Three gravitating masses, 1, 1 and 6

In the 3D continuum (ħ = 1), three particles with masses 1, 1 and 6 have
H = p₁²/2 + p₂²/2 + p₃²/12 − 1/r₁₂ − 6/r₁₃ − 6/r₂₃.
E is the bottom of the spectrum at zero total momentum, with no exchange symmetry imposed.

Final and intermediate bounds are rounded outwards (lower ones down, upper ones up), with their coefficients rounded in the safe direction and the minima after the result to the nearest. Gaps come from the printed bounds.

1. Pairs. If the momentum k is conjugate to a separation r, then ak² − g/r is a hydrogen atom, so at least −g²/(4a). A sum of such terms is at least the sum of their minima. If each particle splits its kinetic energy equally among its pairs, they get a = 1/2, 7/24, 7/24, and E ≥ −(1/(1/2) + 2·36/(7/24))/4 = −871/14 ≥ −62.22.

2. Pairs at zero total momentum. Each of these momenta is conjugate to its pair's separation, and is squared using p₁ + p₂ + p₃ = 0:
k₁₂ = p₁/2 − p₂/2, k₁₂² = p₁²/2 + p₂²/2 − p₃²/4
k₁₃ = 0.9p₁ − p₃/10, k₁₃² = 0.9p₁² − 0.09p₂² + p₃²/10
k₂₃ = 0.9p₂ − p₃/10, k₂₃² = −0.09p₁² + 0.9p₂² + p₃²/10
The kinetic energy is at least 0.109k₁₂² + 0.55k₁₃² + 0.55k₂₃², term by term:
p₁²: (1/2)·0.109 + 0.9·0.55 − 0.09·0.55 = 1/2
p₂²: (1/2)·0.109 − 0.09·0.55 + 0.9·0.55 = 1/2
p₃²: −(1/4)·0.109 + 0.1·0.55 + 0.1·0.55 ≤ 1/12
So E ≥ −(1/0.109 + 2·36/0.55)/4 ≥ −35.03.

3. Local energy. The positive ψ = exp(−r₁₂/2 − 36r₁₃/7 − 36r₂₃/7) cancels every 1/r, and by Barta's inequality E is at least the least value of
Hψ/ψ = −1/4 − 108/7 − 108/7 − (18/7)·cos θ₁ − (18/7)·cos θ₂ − (216/49)·cos θ₃,
where θᵢ is the triangle's angle at i. With unit vectors eᵢ along the opposite sides, taken round the triangle, Σ wᵢ cos θᵢ = w₁w₂w₃(Σ 1/wᵢ² − |Σ eᵢ/wᵢ|²)/2. Dropping the square leaves ((216/49)·(18/7)/(18/7) + (216/49)·(18/7)/(18/7) + (18/7)·(18/7)/(216/49))/2 = 1011/196. So E ≥ −36.27.

4. A trial state. Any state's mean energy bounds E from above. Put r₁₂ = x + y, r₁₃ = x + z, r₂₃ = y + z, with volume r₁₂r₁₃r₂₃ dx dy dz. For the weight exp(−αx − βy − γz), let Π = αβγ. In units of 1/Π³, the overlap (the integral of 1) is 2(α + β + γ)(αβ + αγ + βγ) − 4Π, and the integral of 1/r₁₂ is 2α²β² + (α + β + γ)Π. By parts, ψ = e^(−F) has ⟨p²⟩ = ⟨∇²F⟩/2. Take ψ = exp(−r₁₂/2 − 3r₁₃ − 3r₂₃).
ψ² has (α, β, γ) = (7, 7, 12), Π = 588 and overlap 2·26·217 − 4·588 = 8932. 1/r₁₂ gives 2·49² + 15288 = 20090, 1/r₁₃ gives 2·84² + 15288 = 29400 and 1/r₂₃ gives 2·84² + 15288 = 29400.
Then p₁² gives (1/2)·20090 + 3·29400 = 98245, p₂² gives (1/2)·20090 + 3·29400 = 98245 and p₃² gives 3·29400 + 3·29400 = 176400. The kinetic energy is (1/2)·98245 + (1/2)·98245 + (1/12)·176400 = 112945 and the net attraction is 20090 + 6·29400 + 6·29400 = 372890.
Multiplying the exponents by λ gives ⟨H⟩ ≤ 12.645λ² − 41.747λ. At λ ≈ 1.651, E ≤ −41.747²/(4·12.645) ≤ −34.45.

Result: −35.03 ≤ E ≤ −34.45. Relative to the trial state's total binding, 34.45, the gaps are 80.6% (equal shares), 1.7% (tuned shares) and 5.3% (local energy). A large basis gives −34.48 (uncertified), 0.55 above the lower bound and 0.03 below the upper.

In the trial state at λ = 1.651, ⟨p₁²⟩ ≈ 29.982, ⟨p₂²⟩ ≈ 29.982 and ⟨p₃²⟩ ≈ 53.832. The pair terms of step 2 then average:
12: 0.109·16.524 − 3.7135 ≈ −1.91, against the minimum −2.29
13: 0.55·29.669 − 6·5.4343 ≈ −16.29, against the minimum −16.36
23: 0.55·29.669 − 6·5.4343 ≈ −16.29, against the minimum −16.36

Second case. Three particles with masses 1, 1 and 6 have
H = p₁²/2 + p₂²/2 + p₃²/12 − 2/r₁₂ − 1/r₁₃ − 4/r₂₃.

1. Pairs. If each particle splits its kinetic energy equally among its pairs, they get a = 1/2, 7/24, 7/24, and E ≥ −(4/(1/2) + 1/(7/24) + 16/(7/24))/4 = −116/7 ≥ −16.572.

2. Pairs at zero total momentum.
k₁₂ = 0.8p₁ − p₂/5, k₁₂² = 0.8p₁² + p₂²/5 − 0.16p₃²
k₁₃ = 0.9p₁ − p₃/10, k₁₃² = 0.9p₁² − 0.09p₂² + p₃²/10
k₂₃ = 3p₂/4 − p₃/4, k₂₃² = −3p₁²/16 + 3p₂²/4 + p₃²/4
The kinetic energy is at least 0.498k₁₂² + 0.227k₁₃² + 0.561k₂₃², term by term:
p₁²: 0.8·0.498 + 0.9·0.227 − (3/16)·0.561 ≤ 1/2
p₂²: 0.2·0.498 − 0.09·0.227 + (3/4)·0.561 ≤ 1/2
p₃²: −0.16·0.498 + 0.1·0.227 + (1/4)·0.561 ≤ 1/12
So E ≥ −(4/0.498 + 1/0.227 + 16/0.561)/4 ≥ −10.240.

3. Local energy. The positive ψ = exp(−r₁₂ − 6r₁₃/7 − 24r₂₃/7) cancels every 1/r, and by Barta's inequality E is at least the least value of
Hψ/ψ = −1 − 3/7 − 48/7 − (6/7)·cos θ₁ − (24/7)·cos θ₂ − (24/49)·cos θ₃,
where θᵢ is the triangle's angle at i. With unit vectors eᵢ along the opposite sides, taken round the triangle, Σ wᵢ cos θᵢ = w₁w₂w₃(Σ 1/wᵢ² − |Σ eᵢ/wᵢ|²)/2. Here that vector's length is at least 49/24 − 7/24 − 7/6 ≥ 0, so the cosine terms are largest on a line with particle 3 in the middle, where they give 24/7 + 6/7 − 24/49 = 186/49. So E ≥ −12.082.

4. A trial state. Take ψ = exp(−r₁₂/2 − r₁₃ − 5r₂₃/2).
ψ² has (α, β, γ) = (3, 6, 7), Π = 126 and overlap 2·16·81 − 4·126 = 2088. 1/r₁₂ gives 2·18² + 2016 = 2664, 1/r₁₃ gives 2·21² + 2016 = 2898 and 1/r₂₃ gives 2·42² + 2016 = 5544.
Then p₁² gives (1/2)·2664 + 2898 = 4230, p₂² gives (1/2)·2664 + (5/2)·5544 = 15192 and p₃² gives 2898 + (5/2)·5544 = 16758. The kinetic energy is (1/2)·4230 + (1/2)·15192 + (1/12)·16758 = 22215/2 and the net attraction is 2·2664 + 2898 + 4·5544 = 30402.
Multiplying the exponents by λ gives ⟨H⟩ ≤ 5.3197λ² − 14.560λ. At λ ≈ 1.368, E ≤ −14.560²/(4·5.3197) ≤ −9.962.

Result: −10.240 ≤ E ≤ −9.962. Relative to the trial state's total binding, 9.962, the gaps are 66.4% (equal shares), 2.8% (tuned shares) and 21.3% (local energy). A large basis gives −9.999 (uncertified).

Since ⟨k²⟩ ≥ ⟨1/r⟩², step 2 also shows that the true ground state has Σ a(⟨1/r⟩ − g/(2a))² ≤ 10.240 − 9.962 = 0.278. Hence
⟨1/r₁₂⟩ lies within √(0.278/0.498) of 2/(2·0.498), so between 1.26 and 2.76; the trial state has 1.75.
⟨1/r₁₃⟩ lies within √(0.278/0.227) of 1/(2·0.227), so between 1.09 and 3.31; the trial state has 1.90.
⟨1/r₂₃⟩ lies within √(0.278/0.561) of 4/(2·0.561), so between 2.86 and 4.27; the trial state has 3.63.

Third case. Three particles with masses 1, 1 and 6 have
H = p₁²/2 + p₂²/2 + p₃²/12 − 3/r₁₂ − 1/r₁₃ − 1/r₂₃.

1. Pairs. If each particle splits its kinetic energy equally among its pairs, they get a = 1/2, 7/24, 7/24, and E ≥ −(9/(1/2) + 2/(7/24))/4 = −87/14 ≥ −6.215.

2. Pairs at zero total momentum.
k₁₂ = p₁/2 − p₂/2, k₁₂² = p₁²/2 + p₂²/2 − p₃²/4
k₁₃ = p₁/2 − p₃/2, k₁₃² = p₁²/2 − p₂²/4 + p₃²/2
k₂₃ = p₂/2 − p₃/2, k₂₃² = −p₁²/4 + p₂²/2 + p₃²/2
The kinetic energy is at least 23k₁₂²/27 + 8k₁₃²/27 + 8k₂₃²/27, term by term:
p₁²: (1/2)(23/27) + (1/2)(8/27) − (1/4)(8/27) = 1/2
p₂²: (1/2)(23/27) − (1/4)(8/27) + (1/2)(8/27) = 1/2
p₃²: −(1/4)(23/27) + (1/2)(8/27) + (1/2)(8/27) = 1/12
So E ≥ −(9/(23/27) + 2/(8/27))/4 = −1593/368 ≥ −4.329.

3. Local energy. The positive ψ = exp(−3r₁₂/2 − 6r₁₃/7 − 6r₂₃/7) cancels every 1/r, and by Barta's inequality E is at least the least value of
Hψ/ψ = −9/4 − 3/7 − 3/7 − (9/7)·cos θ₁ − (9/7)·cos θ₂ − (6/49)·cos θ₃,
where θᵢ is the triangle's angle at i. With unit vectors eᵢ along the opposite sides, taken round the triangle, Σ wᵢ cos θᵢ = w₁w₂w₃(Σ 1/wᵢ² − |Σ eᵢ/wᵢ|²)/2. Here that vector's length is at least 49/6 − 7/9 − 7/9 ≥ 0, so the cosine terms are largest on a line with particle 3 in the middle, where they give 9/7 + 9/7 − 6/49 = 120/49. So E ≥ −5.557.

4. A trial state. Take ψ = exp(−5r₁₂/2 − 2r₁₃ − 2r₂₃).
ψ² has (α, β, γ) = (9, 9, 8), Π = 648 and overlap 2·26·225 − 4·648 = 9108. 1/r₁₂ gives 2·81² + 16848 = 29970, 1/r₁₃ gives 2·72² + 16848 = 27216 and 1/r₂₃ gives 2·72² + 16848 = 27216.
Then p₁² gives (5/2)·29970 + 2·27216 = 129357, p₂² gives (5/2)·29970 + 2·27216 = 129357 and p₃² gives 2·27216 + 2·27216 = 108864. The kinetic energy is (1/2)·129357 + (1/2)·129357 + (1/12)·108864 = 138429 and the net attraction is 3·29970 + 27216 + 27216 = 144342.
Multiplying the exponents by λ gives ⟨H⟩ ≤ 15.199λ² − 15.847λ. At λ ≈ 0.5213, E ≤ −15.847²/(4·15.199) ≤ −4.130.

Result: −4.329 ≤ E ≤ −4.130. Relative to the trial state's total binding, 4.130, the gaps are 50.5% (equal shares), 4.8% (tuned shares) and 34.6% (local energy). A large basis gives −4.158 (uncertified).

Since ⟨k²⟩ ≥ ⟨1/r⟩², step 2 also shows that the true ground state has Σ a(⟨1/r⟩ − g/(2a))² ≤ 4.329 − 4.130 = 0.199. Hence
⟨1/r₁₂⟩ lies within √(0.199/(23/27)) of 3/(2·(23/27)), so between 1.27 and 2.25; the trial state has 1.72.
⟨1/r₁₃⟩ lies within √(0.199/(8/27)) of 1/(2·(8/27)), so between 0.86 and 2.51; the trial state has 1.56.
⟨1/r₂₃⟩ lies within √(0.199/(8/27)) of 1/(2·(8/27)), so between 0.86 and 2.51; the trial state has 1.56.